Slowest relaxation of a stirred mixture of 4 species

N particles react by
A + B ⇌ 2B, k = 1 forward, 3 back
A + C ⇌ C + D, k = 2 forward, 6 back
A + D ⇌ B + D, k = 2 forward, 6 back
A + D ⇌ 2C, k = 2 forward, 6 back
B + D ⇌ 2D, k = 1 forward, 1 back
2C ⇌ 2D, k = 1 forward, 1 back
at rates k·nn′/N, or k·n(n − 1)/N for like reactants. Bound the master equation's least nonzero decay rate Δ, over all compositions, as N → ∞.

All bounds are rounded outwards (lower ones down, upper ones up). The percentage width comes from the printed bounds.

Write dp/dt = −Hp/N. Detailed balance holds at A:B:C:D = 3:1:1:1, so H is similar to a sum of positive terms hᵢⱼ, one for each pair of particles. Two particles: H = [[1,−6], [−1,6]] on AB,BB; H = [[2,−6], [−2,6]] on AC,CD; H = [[4,−6,−12,0], [−2,7,0,−2], [−2,0,14,−2], [0,−1,−2,4]] on AD,BD,CC,DD; and H = 0 on any other pair. So a pair term has norm at most 16.532.

Upper bounds. The fractions obey a′ = −ab − 2ac − 4ad + 3b² + 6bd + 6c² + 6cd, b′ = ab + 2ad − 3b² − 7bd + d², c′ = 4ad − 14c² + 2d², d′ = 2ac − 2ad + bd + 8c² − 6cd − 3d². Near an equilibrium, linear observables are eigenfunctions up to an error of order 1/√N, so each nonzero eigenvalue x of the linearized dynamics is at least Δ. Among the species present, its matrix is minus the Jacobian. For absent species it is instead minus the rate matrix of one such particle in that background, which counts as lost when a reaction leaves two of them. For example, by composition A:B:C:D,
1:0:0:0 has [[0,0,0,0], [0,1,0,0], [0,0,2,0], [0,0,0,4]], x(x − 1)(x − 2)(x − 4) = 0, so Δ ≤ 1.
3:1:0:0 has [[1,−3,0,0], [−1,3,0,0], [0,0,6,0], [0,0,0,7]]/4, x(x − 1)(2x − 3)(4x − 7) = 0, so Δ ≤ 1.
3:1:1:1 has [[7,−9,−12,0], [−3,10,0,−1], [−4,0,28,−16], [0,−1,−16,17]]/6, x(36x³ − 372x² + 979x − 724) = 0, so Δ ≤ 1.305.

Lower bounds. H² sums products of pair terms that coincide (≥ 0), share one particle (T) or are disjoint (R ≥ 0). If T + tR ≥ κH for n particles and some fixed t, averaging over the n-subsets of N particles gives T + tR(n − 3)/(N − 3) ≥ κH(N − 2)/(n − 2). For large N the left side is at most H², so Δ ≥ κ/(n − 2). For n = 3, κ is the least generalized eigenvalue away from the zero mode. On the classes of connected states on which H acts:
AAB,ABB,BBB: H = [[2,−6,0], [−2,8,−18], [0,−2,18]], T = [[2,−18,108], [−6,56,−342], [4,−38,234]], κ² − 14κ + 1 = 0, κ = 7 − 4√3
AAC,ABC,ACD,BBC,BCD,CCC,CDD: H = [[4,0,−6,0,0,0,0], [0,3,0,−6,−6,0,0], [−4,0,12,0,−6,−36,−12], [0,−1,0,6,0,0,0], [0,−2,−2,0,13,0,−2], [0,0,−2,0,0,42,−2], [0,0,−2,0,−1,−6,16]], T = [[8,0,−48,0,36,216,72], [0,4,12,−12,−48,0,12], [−32,12,160,0,−72,−1224,−192], [0,−2,0,0,6,0,0], [8,−16,−24,12,84,0,−12], [8,0,−68,0,0,1176,−56], [8,2,−32,0,−6,−168,176]], 9κ⁶ − 368κ⁵ + 2724κ⁴ + 19200κ³ − 169392κ² + 18848κ + 56448 = 0, κ = −7.270
AAD,ABD,ACC,ADD,BBD,BCC,BDD,CCD,DDD: H = [[8,−6,−12,0,0,0,0,0,0], [−4,12,0,−2,−18,−12,0,0,0], [−4,0,18,−2,0,0,0,−12,0], [0,−1,−2,12,0,0,−12,−12,0], [0,−3,0,0,20,0,−2,0,0], [0,−2,0,0,0,14,−2,0,0], [0,0,0,−4,−2,−2,18,0,−6], [0,0,−4,−4,0,0,0,26,−6], [0,0,0,0,0,0,−2,−2,12]], T = [[32,−54,−96,0,108,72,0,144,0], [−36,126,24,−26,−402,−96,48,24,0], [−32,12,168,24,0,0,24,−408,72], [0,−13,24,120,42,36,−228,−216,36], [12,−67,0,14,290,12,−54,0,12], [8,−16,0,12,12,0,−28,0,12], [0,8,8,−76,−54,−28,244,32,−114], [16,4,−136,−72,0,0,32,464,−120], [0,0,8,4,4,4,−38,−40,102]], κ = −3.424
That proves nothing.
For n = 4, t = 1, κ is the least generalized eigenvalue away from the zero mode. On the classes of connected states on which H acts:
AAAB,AABB,ABBB,BBBB: H = [[3,−6,0,0], [−3,10,−18,0], [0,−4,21,−36], [0,0,−3,36]], T + R = [[6,−36,108,0], [−18,120,−432,648], [12,−96,474,−1800], [0,12,−150,1152]], (κ − 14)(κ² − 35κ + 6) = 0, κ = (35 − √1201)/2
the 13 states connected to AAAC: κ = −5.947
the 17 states connected to AAAD: κ = −2.249
That proves nothing.

Lower bounds on Δ as n grows. Knabe's version uses only the n-particle gap ε and the pair term's norm, and the other columns are κ/(n − 2):
n | largest matrix | gap ε of H ≥ | Knabe (ε − 16.532)/(n − 2) | t = 0 | t = 1 | t = 100 | seconds
3 | 9 | 1.189 | none | fails (≈ −7.3) | fails (≈ −7.3) | fails (≈ −7.3) | 0.02
4 | 17 | 2.416 | none | fails (≈ −3.2) | fails (≈ −3.0) | fails (≈ −2.1) | 0.04
5 | 28 | 3.67 | none | fails (≈ −1.9) | fails (≈ −1.5) | fails (≈ −0.24) | 0.03
7 | 62 | 6.133 | none | fails (≈ −0.84) | fails (≈ −0.39) | 0.335 | 0.06
10 | 150 | 8.374 | none | fails (≈ −0.28) | 0.131 | 0.505 | 0.1
15 | 428 | 10.15 | none | fails (≈ −0.040) | 0.242 | 0.718 | 1

So 0.718 ≤ Δ ≤ 1, a width of 28% of the upper bound. A worst state (uncertified) at n = 15, t = 100 has mean composition 83:17:≈0:≈0%, against 75:25:0:0% for the nearest tied best equilibrium above.